Where Temple's bound loses for ¹Σ⁺, ³Σ⁺ and ³Π in BH₃⁶⁺ (line, R = 0.8 bohr)

Two electrons move in the continuum around fixed nuclei: B, H(1), H(2) and H(3) lie on a line in that order, with spacing R, where R = 0.8. In atomic units Ĥ = h₁ + h₂ + 1/r₁₂, with h = −∇²/2 − 5/r_B − 1/r_H(1) − 1/r_H(2) − 1/r_H(3). Energies omit the nuclear repulsion, 2·1/0.8 + 5/0.8 + 1/1.6 + 5/1.6 + 5/2.4 ≈ 14.583. The point group is C∞v, of whose rotations about the z axis only multiples of 45° are used to sort the states. In each of the sectors ¹Σ⁺ (totally symmetric), ³Σ⁺ and ³Π (transforming like x), the levels are E₀ ≤ E₁ ≤ …, with each multiplet counted once. How is a trial function's residual spread over kinetic energy, and what does weighting it gain?

Bounds are rounded outwards (lower ones and ρ down, upper ones up), and gaps and percentages come from the printed numbers. Gaps, w and w·m are rounded up, and shares of ‖r‖² down.

Certified lower bounds on the levels of h include −14.812 (1σ), −6.503 (2σ), −5.105 (1π), −4.649 (3σ), −4.374 (4σ), −3.263 (2π) and −2.595 (3π). Their sums bound the levels of Ĥ, as the repulsion is positive. Bazley's projection, 1/r₁₂ ≥ (Q r₁₂ Q)⁻¹ with Q spanned by the pairs of 42 orbitals, restores part of it:

sector | some low configurations without repulsion | Bazley's E₀ ≥ | Bazley's E₁ ≥
¹Σ⁺ | (1σ)² −29.624, 1σ 2σ −21.315, 1σ 3σ −19.461 | −26.872 | −20.184
³Σ⁺ | 1σ 2σ −21.315, 1σ 3σ −19.461, 1σ 4σ −19.186 | −20.305 | −18.522
³Π | 1σ 1π −19.917, 1σ 2π −18.075, 1σ 3π −17.407 | −18.806 | −17.420

For a normalized ψ of K symmetrized correlated Gaussians, λ = ⟨Ĥ⟩ is an upper bound and r = (Ĥ − λ)ψ is the residual. If λ < ρ ≤ E₁, then (Ĥ − E₀)(Ĥ − ρ) ≥ 0, which gives Temple's E₀ ≥ λ − ‖r‖²/(ρ − λ). Even with half its kinetic energy, h is certified to stay above −30. So with T the electrons' kinetic energy and any s > 0, Ĥ + c ≥ (T + s)/2 for c = 60 + s/2. Dividing the product by Ĥ + c discounts the residual's short wavelengths, and gives the weighted bound E₀ ≥ λ − μ(ρ + c)/(ρ − λ) for a certified μ ≥ 2⟨r|(T + s)⁻¹|r⟩. Both norms are rounded up far enough to cover the rounding of λ.

Both norms come from m(t) = ⟨r|exp(−tT)|r⟩, in which kinetic energies above about 1/t are damped: ‖r‖² = m(0), and μ must be at least 2∫exp(−st)m(t)dt over t > 0. That integrand is convex, so trapezoids overestimate it, and any μ ≥ Σ w·m will do. The weight w is exp(−st) times the lengths of the intervals beside t, with 2/s for the unbounded one. Each sector's first table has m for several bases, and that sum for the largest, all rounded up. Its second compares some smaller bases' gaps with their error, estimated by the height δ of their λ above the best one.

¹Σ⁺ has ρ = −20.184, s = 20 and c = 70:

t | m, K = 8 | m, K = 32 | m, K = 128 | w | w·m
0 | 104 | 20.0 | 3.05 | 2.00×10⁻⁷ | 6.10×10⁻⁷
2×10⁻⁷ | not computed | not computed | 0.176 | 1.00×10⁻⁶ | 1.76×10⁻⁷
1×10⁻⁶ | not computed | not computed | 0.0395 | 4.80×10⁻⁶ | 1.90×10⁻⁷
5×10⁻⁶ | not computed | 2.44 | 0.0125 | 1.90×10⁻⁵ | 2.38×10⁻⁷
2×10⁻⁵ | 50.1 | 0.771 | 0.00419 | 9.50×10⁻⁵ | 3.99×10⁻⁷
0.0001 | 20.5 | 0.224 | 0.00112 | 0.000480 | 5.38×10⁻⁷
0.0005 | 6.29 | 0.0604 | 0.000308 | 0.00189 | 5.83×10⁻⁷
0.002 | 1.92 | 0.0156 | 8.81×10⁻⁵ | 0.00913 | 8.05×10⁻⁷
0.01 | 0.295 | 0.00321 | 1.51×10⁻⁵ | 0.0393 | 5.94×10⁻⁷
0.05 | 0.0491 | 0.000506 | 1.78×10⁻⁶ | 0.0516 | 9.19×10⁻⁸

The sum is at most 4.23×10⁻⁶. With μ = 4.23×10⁻⁶ and λ = −26.6585425 the gap is 4.23×10⁻⁶·49.816/6.4745425 ≤ 0.0000326, against Temple's 3.05/6.4745425 ≤ 0.472. So E₀ ∈ [−26.6585751, −26.6585425].

K | λ | δ | ‖r‖² | μ | Temple gap/δ | weighted gap/δ
2 | −26.121 | 0.538 | 298 | 1.11 | 93 | 17
4 | −26.515 | 0.144 | 206 | 0.301 | 226 | 16
8 | −26.631 | 0.0275 | 104 | 0.0603 | 587 | 17
16 | −26.6553 | 0.00324 | 47.2 | 0.00752 | 2251 | 18
32 | −26.65825 | 0.000293 | 20.0 | 0.000737 | 10543 | 19

³Σ⁺ has ρ = −18.522, s = 20 and c = 70:

t | m, K = 16 | m, K = 64 | m, K = 256 | w | w·m
0 | 48.5 | 11.5 | 2.55 | 2.00×10⁻⁷ | 5.10×10⁻⁷
2×10⁻⁷ | not computed | not computed | 0.328 | 1.00×10⁻⁶ | 3.28×10⁻⁷
1×10⁻⁶ | not computed | not computed | 0.0796 | 4.80×10⁻⁶ | 3.83×10⁻⁷
5×10⁻⁶ | not computed | 1.71 | 0.0231 | 1.90×10⁻⁵ | 4.39×10⁻⁷
2×10⁻⁵ | not computed | 0.790 | 0.00857 | 9.50×10⁻⁵ | 8.15×10⁻⁷
0.0001 | 7.46 | 0.282 | 0.00272 | 0.000480 | 1.31×10⁻⁶
0.0005 | 3.31 | 0.0892 | 0.000815 | 0.00189 | 1.55×10⁻⁶
0.002 | 1.37 | 0.0270 | 0.000272 | 0.00913 | 2.49×10⁻⁶
0.01 | 0.334 | 0.00525 | 5.30×10⁻⁵ | 0.0393 | 2.09×10⁻⁶
0.05 | 0.0566 | 0.000799 | 5.25×10⁻⁶ | 0.0516 | 2.71×10⁻⁷

The sum is at most 1.02×10⁻⁵. With μ = 1.02×10⁻⁵ and λ = −20.293455 the gap is 1.02×10⁻⁵·51.478/1.771455 ≤ 0.000297, against Temple's 2.55/1.771455 ≤ 1.44. So E₀ ∈ [−20.293752, −20.293455].

K | λ | δ | ‖r‖² | μ | Temple gap/δ | weighted gap/δ
2 | −19.688 | 0.605 | 188 | 0.855 | 267 | 62
4 | −20.056 | 0.237 | 132 | 0.273 | 363 | 39
8 | −20.203 | 0.0905 | 87.4 | 0.129 | 575 | 44
16 | −20.262 | 0.0315 | 48.5 | 0.0433 | 885 | 41

³Π has ρ = −17.42, s = 20 and c = 70 (its Gaussians also reach ³Φ, which Bazley's bound puts above −16.452):

t | m, K = 16 | m, K = 64 | m, K = 256 | w | w·m
0 | 31.8 | 6.99 | 4.36 | 1.00×10⁻⁶ | 4.36×10⁻⁶
1×10⁻⁶ | not computed | not computed | 0.279 | 5.00×10⁻⁶ | 1.40×10⁻⁶
5×10⁻⁶ | not computed | 0.474 | 0.0401 | 1.90×10⁻⁵ | 7.62×10⁻⁷
2×10⁻⁵ | 7.27 | 0.197 | 0.0176 | 9.50×10⁻⁵ | 1.68×10⁻⁶
0.0001 | 1.85 | 0.0582 | 0.00716 | 0.000480 | 3.44×10⁻⁶
0.0005 | 0.719 | 0.0204 | 0.00281 | 0.00189 | 5.32×10⁻⁶
0.002 | 0.313 | 0.00826 | 0.00111 | 0.00913 | 1.02×10⁻⁵
0.01 | 0.0820 | 0.00233 | 0.000295 | 0.0393 | 1.16×10⁻⁵
0.05 | 0.0157 | 0.000392 | 4.44×10⁻⁵ | 0.0516 | 2.30×10⁻⁶

The sum is at most 4.11×10⁻⁵. With μ = 4.11×10⁻⁵ and λ = −18.79121 the gap is 4.11×10⁻⁵·52.58/1.37121 ≤ 0.00158, against Temple's 4.36/1.37121 ≤ 3.18. So E₀ ∈ [−18.79279, −18.79121].

K | λ | δ | ‖r‖² | μ | Temple gap/δ | weighted gap/δ
2 | −18.254 | 0.537 | 175 | 0.801 | 391 | 94
4 | −18.644 | 0.147 | 127 | 0.234 | 706 | 68
8 | −18.754 | 0.0372 | 68.8 | 0.0466 | 1386 | 49

At most 2.72 m(t) of ‖r‖² can lie at kinetic energies T < 1/t, so the rest lies higher. That share is shown for the largest basis, using a lower bound on its ‖r‖². The table also gives the factors by which the error and the two norms fall as K grows, and the enclosure's width relative to the ionization energy (the ion's ground energy, from a separate trial function, less this level's upper bound: −14.809 + 26.658 = 11.849 for ¹Σ⁺, −14.809 + 20.293 = 5.484 for ³Σ⁺, −14.809 + 18.791 = 3.982 for ³Π).

sector | share of ‖r‖² | K | δ falls by | μ by | ‖r‖² by | width | seconds for the largest basis
¹Σ⁺ | 1 − 2.72·0.176/3.04 ≥ 84% at T > 5000000 | 8 → 32 | 94 | 82 | 5.2 | 0.00028% | 17
³Σ⁺ | 1 − 2.72·0.0796/2.54 ≥ 91% at T > 1000000 | 4 → 16 | 7.5 | 6.3 | 2.7 | 0.0054% | 62
³Π | 1 − 2.72·0.279/4.34 ≥ 82% at T > 1000000 | 2 → 8 | 14 | 17 | 2.5 | 0.040% | 85